How strongly can an electron–hole liquid bind?

Electrons of charge −1 and principal masses 1, 1 and 2 neutralize holes of charge 1 and mass 0.5, in three dimensions, with Coulomb forces, in Hartree units. Both are fermions, whose numbers of flavours (spins and valleys, electrons first) are (1, 1), (1, 4), (6, 1), (12, 2) or (12, 8). We bound e, the least energy per hole over all numbers of particles.

The ratios of lower to upper bounds come from the printed numbers, and are rounded up.

Freeze one species, and let the other, with ν flavours and density ρ, move among them. By the Lieb–Thirring inequality its kinetic energy is at least K∫ρ^(5/3), with K = 0.3(6π²/(1.456ν))^(2/3)/m, where the geometric mean mass m is 1.26 for electrons and 0.5 for holes. Each step is rounded to the safe side.

Baxter's inequality bounds the whole Coulomb energy by −pΣ1/Dᵢ, Dᵢ being a moving particle's distance to the nearest frozen one, and p = 3. Add and subtract μ for each moving particle. Minimizing over ρ, the well (p/r − μ)₊ around each frozen particle costs at most w/√μ, with w = (π²/2)(0.6/K)^(3/2)p³. So e ≥ −μ − w/√μ.

Flavours | (1, 1) | (1, 4) | (6, 1) | (12, 2) | (12, 8)
electrons move: K | 2.815 | 2.815 | 0.8527 | 0.5372 | 0.5372
w | 13.12 | 13.12 | 78.65 | 157.3 | 157.3
best μ | 3.50 | 3.50 | 11.6 | 18.4 | 18.4
e ≥ | −10.6 | −10.6 | −34.7 | −55.1 | −55.1
holes move: K | 7.095 | 2.816 | 7.095 | 4.470 | 1.773
w | 3.277 | 13.11 | 3.277 | 6.553 | 26.23
best μ | 1.39 | 3.50 | 1.39 | 2.21 | 5.56
e ≥ | −4.17 | −10.6 | −4.17 | −6.62 | −16.7

Thomas–Fermi theory keeps the screening. By Teller's theorem its molecules lie above their separate atoms. For an atom of charge z, any screened potential zχ(br)/r with χ(0) = 1 gives E ≥ −1.6π(0.6/K)^(3/2)z^(5/2)I/√b − z²bJ/2, with I = ∫χ^(5/2)dy/√y and J = ∫χ′²dy. The best b turns that into −cz^(7/3)/K.

χ(y) | I, a Beta function | J | c ≤
(1 − y)³, cut at 1 | B(1/2, 17/2) = 0.6169 | 9/5 | 2.329
(1 − y)⁷, cut at 1 | B(1/2, 37/2) = 0.4149 | 49/13 | 2.287
(1 + y)^(−1/2) | B(1/2, 3/4) = 2.396 | 1/8 | 2.365
(1 + y)^(−5) | B(1/2, 12) = 0.5170 | 25/11 | 2.237

By the Lieb–Oxford inequality, exchange and correlation gain at most 1.64∫ρ^(4/3). A share x of the kinetic energy caps that at 1.64²/(4xK) for each moving particle. So e ≥ −a/(1 − x) − s/x, which at best is −(√a + √s)², with the atoms' a = 2.237/K and s = 0.6724/K. Finally, split H = (T₁ + θV) + (T₂ + (1 − θ)V) to use both kinetic energies. Bounds −A and −B go with the coupling's square, so e ≥ −θ²A − (1 − θ)²B, or −AB/(A + B) at best.

Flavours | (1, 1) | (1, 4) | (6, 1) | (12, 2) | (12, 8)
electrons move: a | 0.7947 | 0.7947 | 2.624 | 4.165 | 4.165
s | 0.2389 | 0.2389 | 0.7886 | 1.252 | 1.252
e ≥ | −1.91 | −1.91 | −6.29 | −9.99 | −9.99
holes move: a | 0.3153 | 0.7944 | 0.3153 | 0.5005 | 1.262
s | 0.09478 | 0.2388 | 0.09478 | 0.1505 | 0.3793
e ≥ | −0.756 | −1.91 | −0.756 | −1.20 | −3.03
electrons' θ, by Teller | 0.28 | 0.50 | 0.11 | 0.11 | 0.23
e ≥, both, by Baxter | −3.00 | −5.30 | −3.73 | −5.91 | −12.9
e ≥, both, by Teller | −0.542 | −0.955 | −0.675 | −1.08 | −2.33

From above, distant excitons with a spherical 1s orbital and the direction-averaged reduced mass 6/17 give e ≤ −0.1764. Fermi seas at hole density n give tn^(2/3) − un^(1/3), or −u²/(4t) at best.

Flavours | (1, 1) | (1, 4) | (6, 1) | (12, 2) | (12, 8)
t, kinetic | 12.74 | 7.236 | 10.22 | 6.433 | 2.970
u, exchange | 1.851 | 1.506 | 1.437 | 1.140 | 0.8674
e ≤, seas | −0.0672 | −0.0783 | −0.0505 | −0.0505 | −0.0633
best lower/best upper | 3.08 | 5.42 | 3.83 | 6.13 | 13.3

So the matter is stable, and its binding is known to within a factor that runs from 3.08 to 13.3.